Weighted clusters for the SU(4) Heisenberg model on the honeycomb lattice with centred hexagons, J = (1, 0.5)

SU(4) spins, each with four colours, sit on the infinite honeycomb lattice with centred hexagons. Its 2D cell has three sites (A1, A2, B), and A2(0,1) is A2 shifted by (0,1) cells. Each cell's nine bonds form two symmetry classes:
class 1, J₁ = 1: A1–A2, A1–A2(0,1), A1–A2(−1,1) (making a connected net)
class 2, J₂ = 0.5: A1–B, A1–B(−1,0), A1–B(−1,1), A2–B, A2–B(−1,0), A2–B(0,−1) (spokes, making a connected net)
H = Σ J Pᵢⱼ counts each bond once. Pᵢⱼ swaps two sites' colours. Bound the ground-state energy per site, e.

Bounds are rounded outwards (lower ones down, upper ones up), and a tiny safety margin can shift even round values. Unless stated otherwise, gaps and percentages come from the printed numbers.

Let p₁, p₂ be the means of ⟨P⟩ over each class. Then e = p₁ + p₂. The contents of Young diagrams with at most four rows show 3p₁ + 3p₂ ≥ −3 on a six-arm star (A1, A2, B, A2(0,1), B(−1,0), A2(−1,1), B(−1,1)). Multiplying by 1/3 gives e ≥ −1.0000.

Any state bounds e from above. These repeat a unit along the given cell vectors, perhaps with commuting or disjoint gates on top, so that interval arithmetic can evaluate them on the infinite lattice.
optimized unit | repeated by | e ≤
three unentangled spins | (1,0) (0,1) | 10⁻⁶
three 8-site clusters | (2,−2) (1,3) | −0.5933
three 8-site clusters joined by ten 2-site gates | (2,−2) (1,3) | −0.5933

For Anderson's cluster bound, spread one cell's total couplings, 3 for p₁ and 3 for p₂, over the matching terms in a cluster, to make an operator W. Averaged over its symmetry copies, ⟨W⟩ = 3e in the ground state, so e ≥ λ/3 for its lowest eigenvalue λ. The weights can be tuned, and other terms added with weights that cancel over equivalent places, since neither changes that average. These are five of 38 clusters tried with tuned weights, each the best trade-off of bound and simplicity in its size range, except III, picked as a weaker contrast:
I, a triangle with two of its nine neighbours: A1, A2, B, A2(0,1), A1(1,−1)
II, A1 with its six neighbours: A1, A2, A2(0,1), A2(−1,1), B, B(−1,0), B(−1,1)
III, B with its six neighbours: B, A1, A2, A1(1,0), A2(1,0), A2(0,1), A1(1,−1)
IV, A1 with its six neighbours and one further site: A1, A2, B(−1,1), B, B(−1,0), A2(0,1), A2(−1,1), B(0,−1)
V, a class-1 bond with its eight neighbours: A1, A2, B, B(−1,0), B(0,−1), B(−1,1), A1(0,−1), A2(0,1), A1(1,−1), A2(−1,1)

The table has certified lower bounds on e, with the number of free weights in brackets. The gap is from a row's best bound to the best trial state's energy, relative to 1.0933, that state's depth below the infinite-temperature energy 0.5.
cluster | sites | bonds by class | equal weights | tuned weights | added pair terms | added three-site terms | gap | seconds
I | 5 | 3+4 | −1.5548 | −1.4159 (2) | none free | −1.4159 (3) | 75% | 0.2
II | 7 | 3+9 | −1.2537 | −1.0001 (1) | none free | −1.0001 (2) | 37% | 0.4
III | 7 | 6+6 | −1.2676 | none free | none free | none free | 62% | 0.1
IV | 8 | 3+10 | −1.2413 | −1.0001 (6) | −1.0001 (11) | −1.0001 (28) | 37% | 1
V | 10 | 5+14 | −1.2011 | −0.9880 (4) | −0.9775 (7) | not run | 35% | 7
On V, tuned weights close 35% of the gap from −1.2011 and added pair terms 1.7%.

Number the sites of V from 1 to 10. Each row's terms share its weight evenly.
for | terms | equal weight | mean in a ground state of that W | tuned weight
p₁ | 1–2 | 0.6 | −0.093 | 1.19
p₁ | 1–8, 1–10, 2–7, 2–9 | 2.4 | −0.838 | 1.81
p₂ | 1–3, 1–4, 2–3, 2–4 | 6/7 | −0.050 | 1.86
p₂ | 1–6, 2–5 | 3/7 | −0.898 | 0.95
p₂ | 3–8, 3–9, 4–7, 4–10 | 6/7 | −0.421 | 0.19
p₂ | 5–7, 5–9, 6–8, 6–10 | 6/7 | −0.872 | 0
Equal weights let p₂ be −0.898 on 1–6 but −0.050 on the equivalent 1–3. Tuning gives these two terms the weights 0.48 and 0.47, and both means become −0.488 in a mixture of the tuned W's lowest states. For the Young diagrams [3,3,2,2], [4,2,2,2], [6,2,1,1], [5,3,1,1], [5,2,2,1], W's lowest levels are −2.9653, −2.9629, −2.8819, −2.8720, −2.8684, and no other sector goes below the least of them. With these rounded weights, interval Cholesky factorization proves W ≥ −2.9653, so e ≥ −0.9885. The table's −0.9880 comes from a separate certificate, with the weights tuned to seven decimals.

That optimum still tells apart operators that the lattice makes equivalent. Added terms equalize the sets (a), (b) and (c) in turn.
set | added terms | mean just before its turn | weight
(a) | P on 1–7, 1–9, 2–8, 2–10 | 0.393 | 0.15
(a) | P on 7–9, 8–10 | −0.145 | −0.15
(b) | P on 3–4 | 0.452 | 0.05
(b) | P on 3–5, 3–6, 4–5, 4–6 | 0.001 | −0.05
(c) | P on 1–5, 2–6 | 0.428 | 0.08
(c) | P on 3–7, 3–10, 4–8, 4–9 | 0.367 | −0.08
The six earlier weights are now 1.04, 1.96, 1.79, 0.81, 0.4, 0. With this rounding, W ≥ −2.9327, so e ≥ −0.9776, a gain of 0.0109. With unrounded weights, the three steps bring 40%, 51% and 9% of the gain. The table's −0.9775 comes from a separate certificate, with the weights tuned to seven decimals.

The best lower bound is the table's entry for V with added pair terms, whose certificate isn't printed. So −0.9775 ≤ e ≤ −0.5933, which is 0.5933 to 0.9775 below the unentangled state's 0.
uncertified mean | optimum of cluster V | best trial state | difference × coefficient in e
p₁ | −0.4636 | −0.3380 | 0.1256
p₂ | −0.5139 | −0.2554 | 0.2585
The last column adds up to 0.3841, which differs from cluster V's gap of 0.3842 owing to rounding.

Retuning cluster II, without added terms, at other values of J₂ gives these bounds, beside its uncertified means:
J₂ | e ≥ | p₁ | p₂
−0.1 | −1.0528 | −1.00 | 0.28
0.1 | −0.9539 | −1.00 | 0.21
0.3 | −0.9130 | −0.88 | −0.06
0.7 | −1.2430 | −0.37 | −0.62
0.9 | −1.5014 | −0.29 | −0.67
1.3 | −2.0532 | −0.24 | −0.70
Used as a trial state at another J₂, the original ground state has energy e + (2p₂)(J₂ − 0.5), which can't be below that row's bound. Since e ≤ −0.5933, J₂ = 1.3 gives p₂ ≥ (−2.0532 + 0.5933)/1.6 ≥ −0.913 and J₂ = −0.1 gives p₂ ≤ (−1.0528 + 0.5933)/(−1.2) ≤ 0.383.